Bounding an observable with 2-RDM conditions: 6 electrons in 5 orbitals of cyanic acid with its O–C–N angle at 75°

Cyanic acid (CHNO, SMILES OC#N), with its O–C–N angle set to 75°. It lies in the xy plane. Bond lengths in Å: C–N 1.14. We keep 6 electrons in 5 localized RHF/cc-pVDZ orbitals, and freeze the other 16. Filled in the mean field: 1 = sp(N), 2 = sp(C), 3 = πz(C–N). Empty: 4 = sp(O) + p(N), 5 = πz*(C–N).

H = Σ h_pq E_pq + ½ Σ (pq|rs)(E_pq E_rs − δ_qr E_ps), where E_pq = a_p†a_q + b_p†b_q, and a and b annihilate up and down electrons. Our bounds are for this finite model, defined by these rounded integrals, with h_pq = h_qp, (pq|rs) = (qp|rs) = (rs|pq) and all others zero. All energies are in millihartree.
h11 = −3085, h22 = −2421, h33 = −2945, h44 = −2667, h55 = −2350, h12 = 35, h14 = 2, h24 = −121, h35 = 186
(11|11) = 780, (11|22) = 283, (11|33) = 561, (11|44) = 636, (11|55) = 423, (22|22) = 627, (22|33) = 379, (22|44) = 341, (22|55) = 510, (33|33) = 603, (33|44) = 568, (33|55) = 499, (44|44) = 701, (44|55) = 455, (55|55) = 558
(12|12) = 2, (13|13) = 58, (14|14) = 84, (15|15) = 34, (23|23) = 15, (24|24) = 25, (25|25) = 68, (34|34) = 25, (35|35) = 119, (45|45) = 12
(11|12) = −4, (11|14) = 1, (11|24) = 57, (11|35) = −154, (22|12) = 1, (22|14) = −2, (22|24) = −54, (22|35) = 95, (33|12) = −4, (33|14) = −4, (33|24) = 37, (33|35) = −83, (44|12) = −6, (44|14) = −21, (44|24) = 63, (44|35) = −115, (55|12) = −3, (55|14) = −6, (55|24) = −8, (55|35) = 39
(12|14) = 9, (12|24) = −1, (12|35) = 2, (13|15) = −42, (13|23) = −3, (13|25) = 6, (13|34) = −7, (13|45) = 4, (14|24) = −8, (14|35) = 1, (15|23) = −1, (15|25) = −12, (15|34) = 6, (15|45) = −3, (23|25) = 28, (23|34) = 4, (23|45) = −7, (24|35) = −36, (25|34) = −7, (25|45) = −6, (34|45) = −15

We want two-sided bounds on A = E41², twice the amplitude for moving a pair from sp(N) to orbital 4, in the lowest singlet. Which conditions matter for it? The variational 2-RDM (two-electron reduced density matrix) lower bound, or bootstrap, is a semidefinite program. Its unknowns are the one- and two-body moments (expectation values), and it minimizes ⟨H⟩ under conditions that the true state meets. The moments that it finds, the minimizer, need not be those of any state. They can be taken real, and averaged over spin rotations and the changes of orbitals' signs that leave H unchanged. We start with the sum rules ⟨N⟩ = 6, ⟨E_pq N⟩ = 6⟨E_pq⟩ and ⟨S²⟩ = 0, and with ⟨O†O⟩ ≥ 0 for every O that removes two electrons (the P condition), adds two (Q) or moves one (G). To bound A, we minimize ⟨A⟩ or ⟨−A⟩ instead, with the ceiling ⟨H⟩ ≤ −10182.80, which is just above the energy of CISD (up to two electrons moved from 22200). We build several such CI states with the help of the exact eigenvector, and pick one with a small error. At each step we try further conditions, going on to larger ones, up to a limit, if none gains much. We shortlist them by their results, and from that list keep the cheapest that narrows the range at least two thirds as much as the best. Tables also give the gain in the energy bound.

For orbital 1, say, α1 = a1†a1, β1 = b1†b1, α1′ = 1 − α1, n1 = E11, m1 = 2 − n1, S1 is its spin, and z1, s1 and d1 project on zero, single and double occupation. A configuration lists the number of electrons in each orbital. We compare with a trial state, here the lowest singlet eigenvector, at −10183.403. Its main configurations, with their weights rounded down, are 22200 96.0%, 22002 1.1%, 21111 0.91%, 02220 0.56%, 20202 0.52%, 21210 0.37%. Numbers are computed in floating point unless they are called proved. Proved bounds are rounded outwards. Unproved energies and gains can be off by 1 in their last digit, as we round them so that they add up. Working uses the printed numbers, an expectation value given without working uses the unrounded moments, and a 0 may be a small number rounded.

The trial state has ⟨A⟩ = −0.1507. Adding λA to H, made Hermitian, would change its energy by λ⟨A⟩ − ½χλ² to second order, with χ = 1.83 per hartree. So actual states with a small extra energy g can shift ⟨A⟩ by about √(2χg). P, Q and G bound the energy by −10186.287, which is g = 3.487 below the ceiling, and that suggests a range of ±0.1130. Diagonalizing H + λA for all λ shows that actual singlet states within that g shift it by −0.1120 and +0.1139 at most.

Step 1. The range is −0.2675 to −0.0461, a width of 0.2214. We always look at the end that is further from the trial state's value. Here that is the lower end, the minimizer of ⟨A⟩. We show a few of the moments, rounded, in units of 10⁻⁵. We mostly pick ones that differ a lot from the trial state's, or that A or a test below depends on.
moment | meaning | trial state | minimizer
m1 | holes in sp(N) | 1290 | 3847
n4 | electrons in orbital 4 | 2738 | 5781
z1 | sp(N) empty | 613 | 1911
m2m3 | holes in sp(C) times holes in πz(C–N) | 960 | 2276
S1·S5 | spin correlation of sp(N) and πz*(C–N) | −19 | −66
E41² | a pair from sp(N) to orbital 4 | −15066 | −26753
E51E52 | electrons from sp(N) to πz*(C–N) and from sp(C) to πz*(C–N) | 2037 | 4040
Against the trial state, the minimizer changes the terms of H that move no electrons by +17.04. Among the others, it saves most on moving a pair from sp(N) to orbital 4 (−9.82).
With K = n4 + n5 electrons excited, ⟨K(K − 1)⟩/⟨K⟩ would be 1 for double excitations alone. It is 0.95 in the trial state and 1.60 in the minimizer, whose excitations come in larger bunches.

In the first two steps we search separately for broken equations ⟨[H, E_pq]⟩ = 0, and may reserve a numbered test for one of them, even if other kinds of test promise more. To find the other numbered tests, we scan thousands of simple inequalities at the minimizer, and pick a few that it breaks, favouring short ones with a large estimated gain.

(1) An eigenstate's energy doesn't change to first order when sp(C) is rotated into sp(N), so ⟨[H, E12]⟩ = 0. We write out the commutator's largest terms, with the moments as plain numbers, and add the others last.
⟨[H, E12]⟩ = ⟨8 E41² − 12 E52² + 295 E21n4 − 34 E51E52 + 340 m2E21 − 493 E21m1 + 27 m1 + …⟩ = 8(−0.26753) − 12(−0.16017) + 295(0.00565) − 34(0.0404) + 340(0.004) − 493(0.00234) + 27(0.03847) + (−2.258) ≈ −0.938, which is impossible.

(2) An odd number of electrons in πz*(C–N) leaves a net spin. With Y = n5 − 1 and T = 2 S1 + S5, Y + 2Tz is odd, so its square is at least 1, and averaging over rotations gives 3Y² + 4T² ≥ 3.
⟨Y²⟩ = ⟨1 − n5 + 2 d5⟩ = 100000 − 5447 + 2(2067) = 98687
⟨T²⟩ = ⟨3 s1 + ¾ s5 + 4 S1·S5⟩ = 3(25) + ¾(1314) + 4(−66) = 796.5
⟨3Y² + 4T² − 3⟩ = 3(98687) + 4(796.5) − 300000 = −753, which is impossible. The trial state gives 463.

(3) An orbital that is empty or doubly occupied acts as a spin ½ (Anderson's pseudospin), which adding a pair flips. W = ¼[(n2 − 1)(n3 − 1) + (E23² + E32²)] is a product of the pseudospins of sp(C) and πz(C–N). It is ¼ or −¾ if neither is singly occupied, and otherwise 0. So W ≤ ¼(1 − s2).
⟨¼(1 − s2) − W⟩ = ⟨¼ m3 + ½ z2 − ¼ m2m3 − ½ E32²⟩ = ¼(4103) + ½(726) − ¼(2276) − ½(1947) ≈ −154, which is impossible. The trial state gives 123.

Erdahl's T1 condition is ⟨O†O + OO†⟩ ≥ 0 for any sum O of products of three annihilators. The three-body terms cancel. T2 is like T1, but for products of a creator followed by two annihilators. Braces limit O to some orbitals. Three sets in braces give the orbitals for each of O's three factors. Doublet or quartet limits O to that spin. We can ask that a few orbitals have a positive reduced density matrix, with only the electron numbers and spins that the other orbitals can complete. Its higher moments are new unknowns, shared with any other condition on those orbitals. A triangle inequality says that the probabilities of an occupation pattern on three spin orbitals and of its opposite have a nonnegative sum. The Brillouin conditions are ⟨[H, E_pq]⟩ = 0, which holds in any eigenstate.
A condition's cost is its number of Lagrange multipliers: one for an equation or inequality, and r(r + 1)/2 for each spin block with r rows, which makes 1000 for P, Q and G.
To search for good orbitals for a type of condition, we estimate the gains of many choices for the end that we look at, solve with up to three of the most promising, and list the best for that end. Other candidates may just take the orbitals of a numbered test. In all we solve with 18 conditions, and list 10.
condition | cost | energy gain | least ⟨A⟩ | greatest ⟨A⟩ | width
(3) alone | 1 | 0.073 | −0.2664 | −0.0477 | 0.2187
(1) alone | 1 | 0.000 | −0.2671 | −0.0474 | 0.2197
Brillouin conditions | 10 | 0.000 | −0.2671 | −0.0474 | 0.2197
density matrix of {2,3} | 15 | 0.115 | −0.2659 | −0.0487 | 0.2172
(2) for every choice of orbitals | 20 | 0.007 | −0.2672 | −0.0462 | 0.2210
T2 on {1,2,4}†{1}{2} | 27 | 0.058 | −0.2664 | −0.0465 | 0.2199
T1 on {2,3,5} | 37 | 0.318 | −0.2632 | −0.0533 | 0.2099
density matrix of {2,3,5} | 91 | 0.795 | −0.2562 | −0.0648 | 0.1914
quartet T2 on {1,2,3,4,5}†{2,5}{3,5} | 120 | 0.643 | −0.2579 | −0.0582 | 0.1997
all triangle inequalities | 240 | 0.007 | −0.2672 | −0.0462 | 0.2210
The Brillouin conditions close 0% of the energy gap, and 1% of the range. We keep the density matrix of {2,3,5}.

Step 2. We look at the lower end, the minimizer of ⟨A⟩. The unit is now 10⁻⁴.
moment | meaning | trial state | minimizer
m1 | holes in sp(N) | 129 | 357
n4 | electrons in orbital 4 | 274 | 517
z1 | sp(N) empty | 61 | 177
S1·S3 | spin correlation of sp(N) and πz(C–N) | 0 | 5
E41² | a pair from sp(N) to orbital 4 | −1507 | −2562
⟨K(K − 1)⟩/⟨K⟩ is 1.44, against 0.95 in the trial state.

(4) The spin of πz(C–N) can couple to sp(N) only while that holds one electron, and S1·S3 is −¾ in a singlet and ¼ in a triplet. So S1·S3 ≤ ¼ s1.
⟨¼ s1 − S1·S3⟩ = ¼(3) − 5 = −4.25, which is impossible. The trial state gives 1.6.

(5) This tests the amplitude for moving two electrons from πz(C–N) and orbital 4 to sp(N) and πz*(C–N) with the T2 operators u = b1†a1b3, v = a4†a1a5 and w = b5†a1b4, writing (u,v) for ⟨u†v + vu†⟩.
(u,u) = ⟨α1β1′β3 + α1′β1β3′⟩ = ⟨½ m1 − z1 − ⅔ S1·S3⟩ = ½(357) − 177 − ⅔(5) ≈ −1.8, which is already impossible
(v,v) = ⟨α1α4′α5 + α1′α4α5′⟩ = ⟨½ n5 + ¼ m1n4 − ¼ m1n5 − ¼ n4n5 − ⅓ S1·S4 + ⅓ S1·S5 − ⅓ S4·S5⟩ = ½(514) + ¼(707) − ¼(232) − ¼(351) − ⅓(0) + ⅓(−7) − ⅓(−17) ≈ 291
(w,w) = ⟨α1β4β5′ + α1′β4′β5⟩ = ⟨½ n4 − ¼ m1n4 + ¼ m1n5 − ¼ n4n5 − ⅓ S1·S4 + ⅓ S1·S5 − ⅓ S4·S5⟩ = ½(517) − ¼(707) + ¼(232) − ¼(351) − ⅓(0) + ⅓(−7) − ⅓(−17) ≈ 55
(u,v) = ⟨a5†b1†b3a4⟩ = ⟨⅓ E13E54 + ⅙ E53E14⟩ = ⅓(−159) + ⅙(−48) = −61
(u,w) = ⟨b3†b5†b4b1⟩ = ⟨⅙ E31E54 − ⅙ E51E34⟩ = ⅙(−4) − ⅙(18) ≈ −3.7
(v,w) = ⟨a5†b5†b4a4⟩ = ⟨½ E54²⟩ = ½(169) = 84.5
For O = 5u + v − w, (O,O) = 25(−1.8) + 291 + 55 + 10(−61) − 10(−3.7) − 2(84.5) = −441, which is impossible. The trial state gives 199.

T2′ extends T2 by letting each of its two squares add its own single annihilators, on any of the same orbitals, to O.
We solve with 25 conditions, and list 10. From a long list like this one we also drop some at random, but never the best of all for that end.
condition | cost | energy gain | least ⟨A⟩ | greatest ⟨A⟩ | width
(4) alone | 1 | 0.023 | −0.2557 | −0.0648 | 0.1909
Brillouin conditions | 10 | 0.006 | −0.2552 | −0.0657 | 0.1895
(4) for every choice of orbitals | 20 | 0.023 | −0.2557 | −0.0648 | 0.1909
T1 on {1,4,5} | 37 | 0.073 | −0.2538 | −0.0649 | 0.1889
(5) for every choice of orbitals | 120 | 0.133 | −0.2521 | −0.0648 | 0.1873
quartet T2 on {2,4,5}†{1,4,5}{3,4,5} | 171 | 0.394 | −0.2451 | −0.0659 | 0.1792
T2′ on {1,2,4}†{4}{1,2} | 192 | 0.193 | −0.2503 | −0.0652 | 0.1851
T2 on {1,4,5}†{1}{3,4,5} | 216 | 0.189 | −0.2506 | −0.0652 | 0.1854
T1 on {1,2,4,5} | 220 | 0.363 | −0.2460 | −0.0661 | 0.1799
quartet T2 on {1,2,3,4,5}†{2,4,5}{3,4,5} | 465 | 1.089 | −0.2335 | −0.0808 | 0.1527
We keep quartet T2 on {1,2,3,4,5}†{2,4,5}{3,4,5}.

Step 3. We look at the lower end, the minimizer of ⟨A⟩.
moment | meaning | trial state | minimizer
m1 | holes in sp(N) | 129 | 297
n4 | electrons in orbital 4 | 274 | 445
m1m2 | holes in sp(N) times holes in sp(C) | 6 | 55
m1n4 | holes in sp(N) times electrons in orbital 4 | 239 | 583
E41² | a pair from sp(N) to orbital 4 | −1507 | −2335
⟨K(K − 1)⟩/⟨K⟩ is 1.14, against 0.95 in the trial state.

(6) This tests the amplitude for moving a pair from sp(N) to sp(C) with the T2 operators u = b2†a1a4, v = b1†a2a4 and w = b3†a1a5.
(u,u) = ⟨α1β2′α4 + α1′β2α4′⟩ = ⟨½ m1 − ¼ m1m2 − ¼ m1n4 + ¼ m2n4 + ⅓ S1·S2 + ⅓ S1·S4 + ⅓ S2·S4⟩ = 8
(v,v) = ⟨β1′α2α4 + β1α2′α4′⟩ = ⟨½ m2 − ¼ m1m2 + ¼ m1n4 − ¼ m2n4 + ⅓ S1·S2 + ⅓ S1·S4 + ⅓ S2·S4⟩ = 184
(w,w) = ⟨α1β3′α5 + α1′β3α5′⟩ = ⟨½ m1 − ¼ m1m3 − ¼ m1n5 + ¼ m3n5 + ⅓ S1·S3 + ⅓ S1·S5 + ⅓ S3·S5⟩ = 243
(u,v) = ⟨−a2†b2†b1a1⟩ = ⟨−½ E21²⟩ = −47
(u,w) = ⟨−a5†b2†b3a4⟩ = ⟨−⅓ E23E54 − ⅙ E53E24⟩ = −23
(v,w) = 0
For O = 9u + 2v + w, (O,O) = 81(8) + 4(184) + 243 + 36(−47) + 18(−23) + 4(0) = −479, which is impossible. The trial state gives 165.

We solve with 18 conditions, and list 10.
condition | cost | energy gain | least ⟨A⟩ | greatest ⟨A⟩ | width
(6) alone | 1 | 0.028 | −0.2321 | −0.0809 | 0.1512
(6) with any coefficients | 6 | 0.038 | −0.2321 | −0.0812 | 0.1509
Brillouin conditions | 10 | 0.015 | −0.2333 | −0.0816 | 0.1517
density matrix of {1,2,4} | 91 | 0.328 | −0.2227 | −0.0862 | 0.1365
T1 on {1,2,4,5} | 220 | 0.122 | −0.2278 | −0.0812 | 0.1466
T2′ on {1,2}†{1,2}{2,4} | 231 | 0.078 | −0.2302 | −0.0815 | 0.1487
density matrices of {1,2,3}, {1,2,4} and {1,2,5} | 273 | 0.380 | −0.2206 | −0.0870 | 0.1336
T2 on {1,2,4}†{1,2}{1,4} | 276 | 0.106 | −0.2294 | −0.0819 | 0.1475
density matrix of {2,3,4,5} | 475 | 0.783 | −0.2084 | −0.0980 | 0.1104
T2′ on {1,2}†{1,4,5}{2,4,5} | 744 | 0.116 | −0.2281 | −0.0816 | 0.1465
We keep the density matrix of {2,3,4,5}.

For comparison, we add whole conditions to P, Q and G in place of ours.
condition | cost | energy gap | width | width with the Brillouin conditions too
all of T1 | 875 | 0.945 | 0.1490 | 0.1483
all of T2′ | 10455 | 0.030 | 0.0963 | 0.0957

For the conditions that we kept, the Lagrange multipliers write A and −A as constants plus terms with nonnegative expectation values (sum-of-squares certificates, too long to print). Rounding them and the trial state, checking in exact arithmetic and rounding the result outwards proves −0.2084 ≤ ⟨A⟩ ≤ −0.0980.